Effective mass along ∇z from the ground state's density, in a base-centred orthorhombic lattice with space group Cmcm

In the infinite continuum, H = −∇² + (∇²√ρ)/√ρ has ground state √ρ, where

ρ = 1 − 0.2 C₁ − 0.5 C₂ − 0.25 C₃
C₁ = cos x cos y
C₂ = cos x sin y sin z
C₃ = cos 2x

The coordinates are the phases of the reciprocal basis vectors, in which ∇² = ∂x² + 0.75∂y² + 1.25∂z². For small k along ∇z the lowest band is φ|k|². Bound φ = m/m*, which is also a mean-field condensate's superfluid fraction at this density.

Bounds are rounded outwards (lower ones down, upper ones up). Percentages come from the printed numbers.

For periodic u, the state √ρ exp(iκ(z + u)) has energy κ²J, where J = ⟨ρ|∇(z + u)|²⟩ is a mean over the cell. The best u is exact to order κ², so φ = min J/1.25. Subdividing the cell proves 0.21 ≤ ρ ≤ 1.4, so φ ≥ 0.21. By Cauchy–Schwarz, any conserved current also gives a lower bound. A uniform one gives φ ≥ 1/⟨1/ρ⟩ ≥ 0.89, and straight streamlines (Leggett) the mean of each line's harmonic mean, φ ≥ 0.95. At fixed z, ρ averages to 1, so no u(z) improves on φ ≤ 1.

Any u has a residual r = ∇·ρ∇(z + u), and correcting it would lower J by exactly ⟨r (−∇·ρ∇)⁻¹ r⟩. Replacing ρ there by its extremes puts the minimum between J − R/0.21 and J − R/1.4, where R = ⟨r (−∇²)⁻¹ r⟩. These eight waves are needed, with −∇²f = tf:

wave | t | mean square
f₁ = cos x sin y cos z | 3 | 1/8
f₂ = sin 2y cos z | 4.25 | 1/4
f₃ = sin 2z | 5 | 1/2
f₄ = cos 2y sin 2z | 8 | 1/4
f₅ = cos 2x sin 2y cos z | 8.25 | 1/8
f₆ = cos 2x sin 2z | 9 | 1/4
f₇ = cos 3x sin y cos z | 11 | 1/8
f₈ = cos 2x cos 2y sin 2z | 12 | 1/8

∇z·∇C₁ = 0, ∇z·∇C₂ = 1.25 f₁ and ∇z·∇C₃ = 0. So u = 0 has r = −0.625 f₁ and R = 0.625²×(1/8)/3 ≈ 0.01628, giving 0.937 ≤ φ ≤ 0.991, which gains nothing from below. Next vary u in f₁.

−∇·(C₁∇f₁) = (11/16) f₂ + (19/16) f₅
−∇·(C₂∇f₁) = (5/16) f₃ − (1/2) f₄ + (9/16) f₆ − (3/4) f₈
−∇·(C₃∇f₁) = (1/2) f₁ + (5/2) f₇

With coefficient c₁, J = 1.25 + 0.15625 c₁ + 0.359375 c₁². Near its minimum, u = −0.22 f₁ has J ≈ 1.23302 and
r = 0.0075 f₁ − 0.03025 f₂ − 0.034375 f₃ + 0.055 f₄ − 0.05225 f₅ − 0.061875 f₆ − 0.1375 f₇ + 0.0825 f₈.
Then R ≈ 0.000702 (its largest parts being 31% from f₇, 17% from f₃ and 15% from f₆), so 0.9837 ≤ φ ≤ 0.9861. The best u has the symmetry of ∇z·∇ρ, and all such waves up to a cutoff give:

symmetrized waves in u | J/1.25 ≤ | φ ≥ | φ ≤ | width/(1 − φ) | time
1 with t ≤ 3 | 0.9865 | 0.9838 | 0.9861 | 16% | 1 ms
3 with t ≤ 5 | 0.9863 | 0.9840 | 0.9860 | 14% | 17 ms
8 with t ≤ 9 | 0.9861 | 0.9845 | 0.9859 | 9.8% | 0.8 ms
18 with t ≤ 17.25 | 0.98571 | 0.98555 | 0.98569 | 0.98% | 0.8 ms
40 with t ≤ 29 | 0.985661 | 0.985646 | 0.985659 | 0.091% | 10 ms
88 with t ≤ 48 | 0.9856569 | 0.9856542 | 0.9856565 | 0.016% | 21 ms
194 with t ≤ 81 | 0.98565610 | 0.98565589 | 0.98565607 | 0.0013% | 26 ms

So 1.01455267 ≤ m*/m ≤ 1.01455286. Second order in ρ − 1 gives 1 − 0.01628/1.25, which is provably too high, by about 9.2% of 1 − φ. Along ∇x, φ lies in [0.9450, 0.9451], so that direction is heavier. Along ∇y, φ lies in [0.9870, 0.9871], so that direction is lighter.

Changing the modulation gives:

ρ | second order | certified φ
1 − 0.1 C₁ − 0.25 C₂ − 0.125 C₃ | 0.9967 | [0.9966, 0.9967]
1 + 0.1 C₁ + 0.25 C₂ + 0.125 C₃ | 0.9967 | [0.9967, 0.9968]
1 − 0.5 C₂ − 0.25 C₃ | 0.9870 | [0.9857, 0.9858]
1 − 0.2 C₁ − 0.25 C₃ | 1 | 1
1 − 0.2 C₁ − 0.5 C₂ | 0.9870 | [0.9866, 0.9867]